The three lowest ¹Pᵉ levels of Be²⁺, with the repulsion screened at κ = 0.8

Two electrons move in continuous space around a fixed nucleus of charge 4. In atomic units,
H = p₁²/2 + p₂²/2 − 4/r₁ − 4/r₂ + exp(−0.8r₁₂)/r₁₂.
The ¹Pᵉ sector has L = 1, even parity and symmetry in the positions of 1 and 2. It has no s orbitals, so its continuum starts at E∞ = −2, the 2p energy of Be³⁺. Enclose its lowest levels E₁ ≤ E₂ ≤ E₃, relative to the binding energies Bₖ = E∞ − Eₖ, taking the bound on E₄ from a homotopy.

Bounds and the final ranges are rounded outwards (lower ends down, upper ends up), but Ritz values along the path to the nearest. Gaps, shortfalls and margins come from the printed numbers, unless stated otherwise.

The start. Dropping exp(−0.8r₁₂)/r₁₂ leaves the hydrogenic H(0), whose lowest ¹Pᵉ levels are at least −2.8889 (2p3p), −2.5000 (2p4p), −2.3200 (2p5p), −2.2223 (2p6p), −2.1633 (2p7p), −2.1250 (2p8p), −2.0988 (2p9p), −2.0800 (2p10p), −2.0662 (2p11p) and −2.0556 (2p12p).

The homotopy. H(t) = H(0) + t × exp(−0.8r₁₂)/r₁₂ increases with t, so a lower bound on a level holds for all later t. Each step picks a t at which level j is still under the known bound ρ on level j + 1, and bounds level j by Temple's inequality, Eⱼ ≥ ⟨H⟩ − σ²/(ρ − ⟨H⟩), for a function of 107 terms with variance σ². It starts from H(0)'s level 5, and rounds each bound down:
t | known | ⟨H(t)⟩ | σ² | new
1 | E₅ ≥ −2.1633 | −2.218277 | 1.17e-6 | E₄ ≥ −2.2183
So the index falls from 5 to 4, and that level's Ritz value at t = 1 is −2.2183.

The lowest Ritz values along the path, in the homotopy's space of 107 terms:
t | E₁ | E₂ | E₃ | E₄
0 | −2.8889 | −2.5000 | −2.3200 | −2.2222
0.25 | −2.8797 | −2.4964 | −2.3182 | −2.2212
0.5 | −2.8707 | −2.4929 | −2.3165 | −2.2202
0.75 | −2.8620 | −2.4895 | −2.3148 | −2.2192
1 | −2.8536 | −2.4862 | −2.3131 | −2.2183

Temple and Lehmann. Take the bound on E₄ as ρ = −2.2183. No level lies between E₃ and ρ, so (H − E₃)(H + 2.2183) ≥ 0. Any ψ with ⟨H⟩ < −2.2183 and variance σ² then gives E₃ ≥ ⟨H⟩ − σ²/(−2.2183 − ⟨H⟩). Temple's bound uses the third Rayleigh–Ritz function, and Lehmann's the function that maximizes the right-hand side, among
ψ = AP(Ω) exp(−2r₁ − 0.78r₂) + AP(Ω − 2) exp(−3r₁ − 3r₂) + (1 ↔ 2),
where wⱼ = xⱼ + iyⱼ, A = w₁z₂ − z₁w₂, and each P(n) is any polynomial of degree n in r₁, r₂, r₁₂ (absent for n < 0). The table gives the Ritz upper bound, that function's variance, the two lower bounds, and the gap from Lehmann to Ritz.
Ω | terms | Ritz | σ² | Temple | Lehmann | gap/B₃ | seconds
1 | 4 | −1.02 | 0.878 | – | – | – | 0.07
2 | 10 | −2.19 | 0.272 | – | – | – | 0.1
3 | 21 | −2.313099 | 6.06e-5 | −2.31374 | −2.31359 | 0.0016 | 0.2
4 | 38 | −2.313121 | 2.87e-5 | −2.31343 | −2.31325 | 4.1e-4 | 0.4
5 | 63 | −2.3131236 | 5.45e-6 | −2.313182 | −2.313154 | 9.7e-5 | 0.8
6 | 97 | −2.3131240 | 1.02e-6 | −2.313135 | −2.3131294 | 1.7e-5 | 2
7 | 142 | −2.31312414 | 1.60e-7 | −2.3131259 | −2.31312495 | 2.6e-6 | 3
Up to Ω = 2 the Ritz value exceeds −2.2183, so no lower bound is given. Interval arithmetic certifies −2.31312495 ≤ E₃ ≤ −2.31312414, and the upper bound gives the scale B₃ ≈ 0.3131.

A certificate of 10 terms:
ψ = (1 − 1.125r₂ − 0.02987r₁₂ + 0.3505r₂² + 0.007464r₁₂² − 0.03027r₂³ − 0.0007689r₁₂³ − 0.00004372r₂²r₁₂² + 0.0000664r₂r₁₂³) A exp(−2r₁ − 0.78r₂) + (−0.1342r₂) A exp(−3r₁ − 3r₂) + (1 ↔ 2)
has ⟨H⟩ ≈ −2.313094 and σ² ≈ 6.67e-5. Subtracting 6.67e-5/0.094794 gives E₃ ≥ −2.31380, which is 0.0022 B₃ short of the upper bound. Refitting without each term in turn, with unrounded coefficients, multiplies the shortfall by 99, 200, 3.3, 230, 1.9, 250, 1.4, 1.1, 1.1, 1.6.

Where the slack in E₃ is. By quadrature, each range of the larger distance holds these shares of the Ritz function's probability and variance:
max(r₁, r₂) | probability at Ω = 6 | σ² at Ω = 3 | σ² at Ω = 6
below 0.5 | < 0.1% | 1.4% | 2.8%
0.5 to 2 | 2.2% | 48.9% | 47.5%
2 to 9 | 32.9% | 44.7% | 43.8%
9 to 20 | 64.9% | 5.0% | 5.7%
above 20 | < 0.1% | < 0.1% | 0.2%

Level 2. The lower bound on E₃, rounded down, now serves as ρ = −2.314, with
ψ = AP(Ω) exp(−2r₁ − 0.98r₂) + AP(Ω − 2) exp(−3r₁ − 3r₂) + (1 ↔ 2).
Ω | terms | Ritz | σ² | Temple | Lehmann | gap/B₂ | seconds
1 | 4 | −2.3556 | 0.303 | −9.7 | −2.85 | 1.0 | 0.04
2 | 10 | −2.4861 | 3.72e-4 | −2.4883 | −2.4873 | 0.0025 | 0.04
3 | 21 | −2.486184 | 7.87e-5 | −2.48665 | −2.48633 | 3.0e-4 | 0.1
4 | 38 | −2.4861908 | 8.51e-6 | −2.486241 | −2.486214 | 4.8e-5 | 0.4
5 | 63 | −2.48619149 | 1.225e-6 | −2.4861987 | −2.4861952 | 7.6e-6 | 0.7
6 | 97 | −2.486191575 | 1.94e-7 | −2.4861928 | −2.48619225 | 1.4e-6 | 2
So −2.48619225 ≤ E₂ ≤ −2.486191575, and the upper bound gives the scale B₂ ≈ 0.4862.

A certificate of 9 terms:
ψ = (1 − 0.99r₂ − 0.0795r₁₂ + 0.00411r₁r₂ − 0.00447r₁r₁₂ + 0.0156r₁₂² + 0.0695r₂³ − 0.000921r₁₂³ − 0.00426r₂⁴) A exp(−2r₁ − 0.98r₂) + (1 ↔ 2)
has ⟨H⟩ ≈ −2.485273 and σ² ≈ 2.224e-4. Subtracting 2.224e-4/0.171273 gives E₂ ≥ −2.48658, which is 8.0e-4 B₂ short of the upper bound. Refitted without each term in turn, the shortfall grows by factors of 20, 28, 4.7, 1.1, 1.1, 2.4, 14, 1.5, 4.1.

Uncertified moments of three trial functions for E₂, where a cusp is the mean logarithmic slope of ψ/A at contact:
function | Ritz, Ω = 2 | Lehmann, Ω = 2 | Ritz, Ω = 6
⟨r₁⟩ = ⟨r₂⟩ | 3.572 | 3.550 | 3.585
⟨r₁₂⟩ | 6.072 | 6.031 | 6.093
⟨1/r₁₂⟩ | 0.1995 | 0.2017 | 0.1985
cusp in r₁ (Kato's value: −2) | −2.003 | −2.002 | −2.000

Level 1. The lower bound on E₂, rounded down, now serves as ρ = −2.487, with
ψ = AP(Ω) exp(−2r₁ − 1.3r₂) + AP(Ω − 2) exp(−3r₁ − 3r₂) + (1 ↔ 2).
Ω | terms | Ritz | σ² | Temple | Lehmann | gap/B₁ | seconds
0 | 1 | −2.74 | 0.268 | −3.8 | −3.8 | 1.2 | 0.04
1 | 4 | −2.8535 | 6.25e-4 | −2.8553 | −2.8546 | 0.0013 | 0.05
2 | 10 | −2.85359 | 1.01e-4 | −2.85387 | −2.85372 | 1.5e-4 | 0.08
3 | 21 | −2.8536062 | 1.28e-5 | −2.853642 | −2.853623 | 2.0e-5 | 0.2
4 | 38 | −2.8536071 | 1.11e-6 | −2.8536102 | −2.8536088 | 2.0e-6 | 0.5
So −2.8536088 ≤ E₁ ≤ −2.8536071, and the upper bound gives the scale B₁ ≈ 0.8536.

A certificate of 8 terms:
ψ = (1 + 0.75r₁ + 0.44r₁₂ + 0.92r₂² − 0.27r₁r₂ + 0.15r₁r₁₂ − 0.052r₁₂² − 0.068r₂³) A exp(−2r₁ − 1.3r₂) + (1 ↔ 2)
has ⟨H⟩ ≈ −2.853454 and σ² ≈ 1.02e-4. Subtracting 1.02e-4/0.366454 gives E₁ ≥ −2.85374, which is 1.6e-4 B₁ short of the upper bound. Refitted without each term in turn, the shortfall grows by factors of 2.5, 2.7, 13, 17, 4.0, 3.7, 4.9, 2.6.

What mattered for E₁. With the space at Ω = 3 restricted in one way at a time, the unrounded bounds lie this far from the unrounded Ritz value at Ω = 4, in units of B₁:
restriction | terms | Ritz above | Lehmann below
full space | 21 | 1.0e-6 | 1.8e-5
without exp(−3r₁ − 3r₂) | 20 | 1.8e-6 | 2.0e-5
no r₁₂ in P | 11 | 2.8e-4 | 0.0024
even powers of r₁₂ in P | 14 | 6.1e-5 | 0.0011
P linear in r₁₂ | 17 | 1.5e-5 | 2.7e-4
P quadratic in r₁₂ | 20 | 1.7e-6 | 3.7e-5

What the starting level buys:
start at t = 0 | steps in t | E₄ ≥ | margin over E₃'s upper bound, in B₃
E₄ ≥ −2.2223 | none | −2.2223 | 0.29
E₅ ≥ −2.1633 | 1 | −2.2183 | 0.30
E₆ ≥ −2.125 | 1, 1 | −2.2183 | 0.30
E₇ ≥ −2.0988 | 1, 1, 1 | −2.2183 | 0.30
E₈ ≥ −2.08 | 1, 1, 1, 1 | −2.2183 | 0.30
E₉ ≥ −2.0662 | 1, 1, 1, 1, 1 | −2.2183 | 0.30
E₁₀ ≥ −2.0556 | 1, 1, 1, 1, 1, 1 | −2.2183 | 0.30

What follows. One unit of energy is about 27.211 eV, and the approximate values come from the lower ends. The last 2 columns show how far each lower bound falls short of the best upper one, divided by that level's scale.
k | Bₖ | ≈ Bₖ in eV | H(0) | Lehmann
1 | 0.8536071 to 0.8536088 | 23.2 | 0.041 | 2.0e-6
2 | 0.486191575 to 0.486192250 | 13.2 | 0.028 | 1.4e-6
3 | 0.31312414 to 0.31312495 | 8.52 | 0.022 | 2.6e-6
The fourth ¹Pᵉ level is bound by at most 0.22.